Where Temple's bound loses for ¹Σg⁺, ³Σu⁺ and ¹Σu⁺ in two electrons on five charges 3/2 (line, R = 1.5 bohr)

Two electrons move in the continuum around fixed point charges: X(1), X(2), X(3), X(4) and X(5) lie on a line in that order, with spacing R, where R = 1.5. In atomic units Ĥ = h₁ + h₂ + 1/r₁₂, with h = −∇²/2 − (3/2)/r_X(1) − (3/2)/r_X(2) − (3/2)/r_X(3) − (3/2)/r_X(4) − (3/2)/r_X(5). Energies omit the Coulomb energy among the centres, 4·(9/4)/1.5 + 3·(9/4)/3 + 2·(9/4)/4.5 + (9/4)/6 = 9.625. The point group is D∞h, of whose rotations about the z axis only multiples of 45° are used to sort the states. In each of the sectors ¹Σg⁺ (totally symmetric), ³Σu⁺ (transforming like z) and ¹Σu⁺, the levels are E₀ ≤ E₁ ≤ …, with each multiplet counted once. How is a trial function's residual spread over kinetic energy, and what does weighting it gain?

Bounds are rounded outwards (lower ones and ρ down, upper ones up), and gaps and percentages come from the printed numbers. Gaps, w and w·m are rounded up, and shares of ‖r‖² down.

Certified lower bounds on the levels of h include −4.288 (1σg), −3.885 (1σu), −3.436 (2σg) and −2.896 (2σu). Their sums bound the levels of Ĥ, as the repulsion is positive. Bazley's projection, 1/r₁₂ ≥ (Q r₁₂ Q)⁻¹ with Q spanned by the pairs of 28 orbitals, restores part of it:

sector | some low configurations without repulsion | Bazley's E₀ ≥ | Bazley's E₁ ≥
¹Σg⁺ | (1σg)² −8.576, (1σu)² −7.770, 1σg 2σg −7.724 | −7.921 | −7.283
³Σu⁺ | 1σg 1σu −8.173, 1σu 2σg −7.321, 1σg 2σu −7.184 | −7.767 | −6.947
¹Σu⁺ | 1σg 1σu −8.173, 1σu 2σg −7.321, 1σg 2σu −7.184 | −7.492 | −6.779

For a normalized ψ of K symmetrized correlated Gaussians, λ = ⟨Ĥ⟩ is an upper bound and r = (Ĥ − λ)ψ is the residual. If λ < ρ ≤ E₁, then (Ĥ − E₀)(Ĥ − ρ) ≥ 0, which gives Temple's E₀ ≥ λ − ‖r‖²/(ρ − λ). Even with half its kinetic energy, h is certified to stay above −6.3. So with T the electrons' kinetic energy and any s > 0, Ĥ + c ≥ (T + s)/2 for c = 12.6 + s/2. Dividing the product by Ĥ + c discounts the residual's short wavelengths, and gives the weighted bound E₀ ≥ λ − μ(ρ + c)/(ρ − λ) for a certified μ ≥ 2⟨r|(T + s)⁻¹|r⟩. Both norms are rounded up far enough to cover the rounding of λ.

Both norms come from m(t) = ⟨r|exp(−tT)|r⟩, in which kinetic energies above about 1/t are damped: ‖r‖² = m(0), and μ must be at least 2∫exp(−st)m(t)dt over t > 0. That integrand is convex, so trapezoids overestimate it, and any μ ≥ Σ w·m will do. The weight w is exp(−st) times the lengths of the intervals beside t, with 2/s for the unbounded one. Each sector's first table has m for several bases, and that sum for the largest, all rounded up. Its second compares some smaller bases' gaps with their error, estimated by the height δ of their λ above the best one.

¹Σg⁺ has ρ = −7.283, s = 2 and c = 13.6:

t | m, K = 16 | m, K = 64 | m, K = 256 | w | w·m
0 | 1.74 | 0.447 | 0.0714 | 2.00×10⁻⁵ | 1.43×10⁻⁶
2×10⁻⁵ | not computed | not computed | 0.00572 | 0.000100 | 5.72×10⁻⁷
0.0001 | not computed | 0.133 | 0.00186 | 0.000480 | 8.93×10⁻⁷
0.0005 | not computed | 0.0576 | 0.000551 | 0.00190 | 1.05×10⁻⁶
0.002 | 0.479 | 0.0238 | 0.000187 | 0.00947 | 1.78×10⁻⁶
0.01 | 0.181 | 0.00625 | 4.76×10⁻⁵ | 0.0471 | 2.25×10⁻⁶
0.05 | 0.0469 | 0.00118 | 8.37×10⁻⁶ | 0.172 | 1.44×10⁻⁶
0.2 | 0.00785 | 0.000150 | 1.07×10⁻⁶ | 0.637 | 6.82×10⁻⁷
1 | 0.000482 | 9.34×10⁻⁶ | 6.17×10⁻⁸ | 0.244 | 1.51×10⁻⁸

The sum is at most 1.02×10⁻⁵. With μ = 1.02×10⁻⁵ and λ = −7.893623 the gap is 1.02×10⁻⁵·6.317/0.610623 ≤ 0.000106, against Temple's 0.0714/0.610623 ≤ 0.117. So E₀ ∈ [−7.893729, −7.893623].

K | λ | δ | ‖r‖² | μ | Temple gap/δ | weighted gap/δ
2 | −7.642 | 0.252 | 4.01 | 0.391 | 44 | 27
4 | −7.774 | 0.120 | 3.55 | 0.195 | 60 | 21
8 | −7.849 | 0.0446 | 2.43 | 0.0791 | 96 | 20
16 | −7.879 | 0.0146 | 1.74 | 0.0299 | 200 | 22
32 | −7.8906 | 0.00302 | 1.04 | 0.00705 | 567 | 24

³Σu⁺ has ρ = −6.947, s = 2 and c = 13.6:

t | m, K = 16 | m, K = 64 | m, K = 256 | w | w·m
0 | 1.72 | 0.411 | 0.0654 | 5.00×10⁻⁶ | 3.27×10⁻⁷
5×10⁻⁶ | not computed | not computed | 0.00898 | 2.00×10⁻⁵ | 1.80×10⁻⁷
2×10⁻⁵ | not computed | not computed | 0.00335 | 9.50×10⁻⁵ | 3.19×10⁻⁷
0.0001 | not computed | 0.0971 | 0.00103 | 0.000480 | 4.95×10⁻⁷
0.0005 | not computed | 0.0345 | 0.000315 | 0.00190 | 5.99×10⁻⁷
0.002 | 0.430 | 0.0132 | 0.000118 | 0.00947 | 1.12×10⁻⁶
0.01 | 0.142 | 0.00366 | 3.13×10⁻⁵ | 0.0471 | 1.48×10⁻⁶
0.05 | 0.0338 | 0.000811 | 6.06×10⁻⁶ | 0.172 | 1.05×10⁻⁶
0.2 | 0.00539 | 0.000115 | 7.52×10⁻⁷ | 0.637 | 4.80×10⁻⁷
1 | 0.000303 | 5.39×10⁻⁶ | 2.84×10⁻⁸ | 0.244 | 6.93×10⁻⁹

The sum is at most 6.06×10⁻⁶. With μ = 6.06×10⁻⁶ and λ = −7.7554919 the gap is 6.06×10⁻⁶·6.653/0.8084919 ≤ 0.0000499, against Temple's 0.0654/0.8084919 ≤ 0.0809. So E₀ ∈ [−7.7555418, −7.7554919].

K | λ | δ | ‖r‖² | μ | Temple gap/δ | weighted gap/δ
4 | −7.643 | 0.112 | 3.73 | 0.191 | 48 | 16
8 | −7.715 | 0.0405 | 2.57 | 0.0738 | 83 | 16
16 | −7.745 | 0.0105 | 1.72 | 0.0238 | 205 | 19
32 | −7.7534 | 0.00209 | 0.973 | 0.00511 | 577 | 20
64 | −7.75523 | 0.000262 | 0.411 | 0.000666 | 1941 | 21

¹Σu⁺ has ρ = −6.779, s = 2 and c = 13.6:

t | m, K = 16 | m, K = 64 | m, K = 256 | w | w·m
0 | 2.03 | 0.577 | 0.0741 | 2.00×10⁻⁵ | 1.49×10⁻⁶
2×10⁻⁵ | not computed | not computed | 0.00628 | 0.000100 | 6.28×10⁻⁷
0.0001 | not computed | 0.201 | 0.00193 | 0.000480 | 9.27×10⁻⁷
0.0005 | not computed | 0.0710 | 0.000619 | 0.00190 | 1.18×10⁻⁶
0.002 | 0.655 | 0.0259 | 0.000218 | 0.00947 | 2.07×10⁻⁶
0.01 | 0.213 | 0.00724 | 5.94×10⁻⁵ | 0.0471 | 2.80×10⁻⁶
0.05 | 0.0552 | 0.00159 | 1.09×10⁻⁵ | 0.172 | 1.88×10⁻⁶
0.2 | 0.00978 | 0.000218 | 1.30×10⁻⁶ | 0.637 | 8.29×10⁻⁷
1 | 0.000558 | 1.08×10⁻⁵ | 6.39×10⁻⁸ | 0.244 | 1.56×10⁻⁸

The sum is at most 1.19×10⁻⁵. With μ = 1.19×10⁻⁵ and λ = −7.456131 the gap is 1.19×10⁻⁵·6.821/0.677131 ≤ 0.000120, against Temple's 0.0741/0.677131 ≤ 0.110. So E₀ ∈ [−7.456251, −7.456131].

K | λ | δ | ‖r‖² | μ | Temple gap/δ | weighted gap/δ
2 | −7.150 | 0.306 | 3.85 | 0.416 | 34 | 25
4 | −7.305 | 0.151 | 3.69 | 0.220 | 46 | 19
8 | −7.394 | 0.0621 | 2.69 | 0.0988 | 70 | 18
16 | −7.439 | 0.0171 | 2.03 | 0.0365 | 180 | 22
32 | −7.4527 | 0.00343 | 1.17 | 0.00809 | 506 | 24

At most 2.72 m(t) of ‖r‖² can lie at kinetic energies T < 1/t, so the rest lies higher. That share is shown for the largest basis, using a lower bound on its ‖r‖². The table also gives the factors by which the error and the two norms fall as K grows, and the enclosure's width relative to the ionization energy (the ion's ground energy, from a separate trial function, less this level's upper bound: −4.285 + 7.893 = 3.608 for ¹Σg⁺, −4.285 + 7.755 = 3.470 for ³Σu⁺, −4.285 + 7.456 = 3.171 for ¹Σu⁺).

sector | share of ‖r‖² | K | δ falls by | μ by | ‖r‖² by | width | seconds for the largest basis
¹Σg⁺ | 1 − 2.72·0.00572/0.0712 ≥ 78% at T > 50000 | 8 → 32 | 15 | 11 | 2.3 | 0.0029% | 110
³Σu⁺ | 1 − 2.72·0.00335/0.0652 ≥ 86% at T > 50000 | 16 → 64 | 40 | 36 | 4.2 | 0.0014% | 120
¹Σu⁺ | 1 − 2.72·0.00628/0.0739 ≥ 76% at T > 50000 | 8 → 32 | 18 | 12 | 2.3 | 0.0038% | 110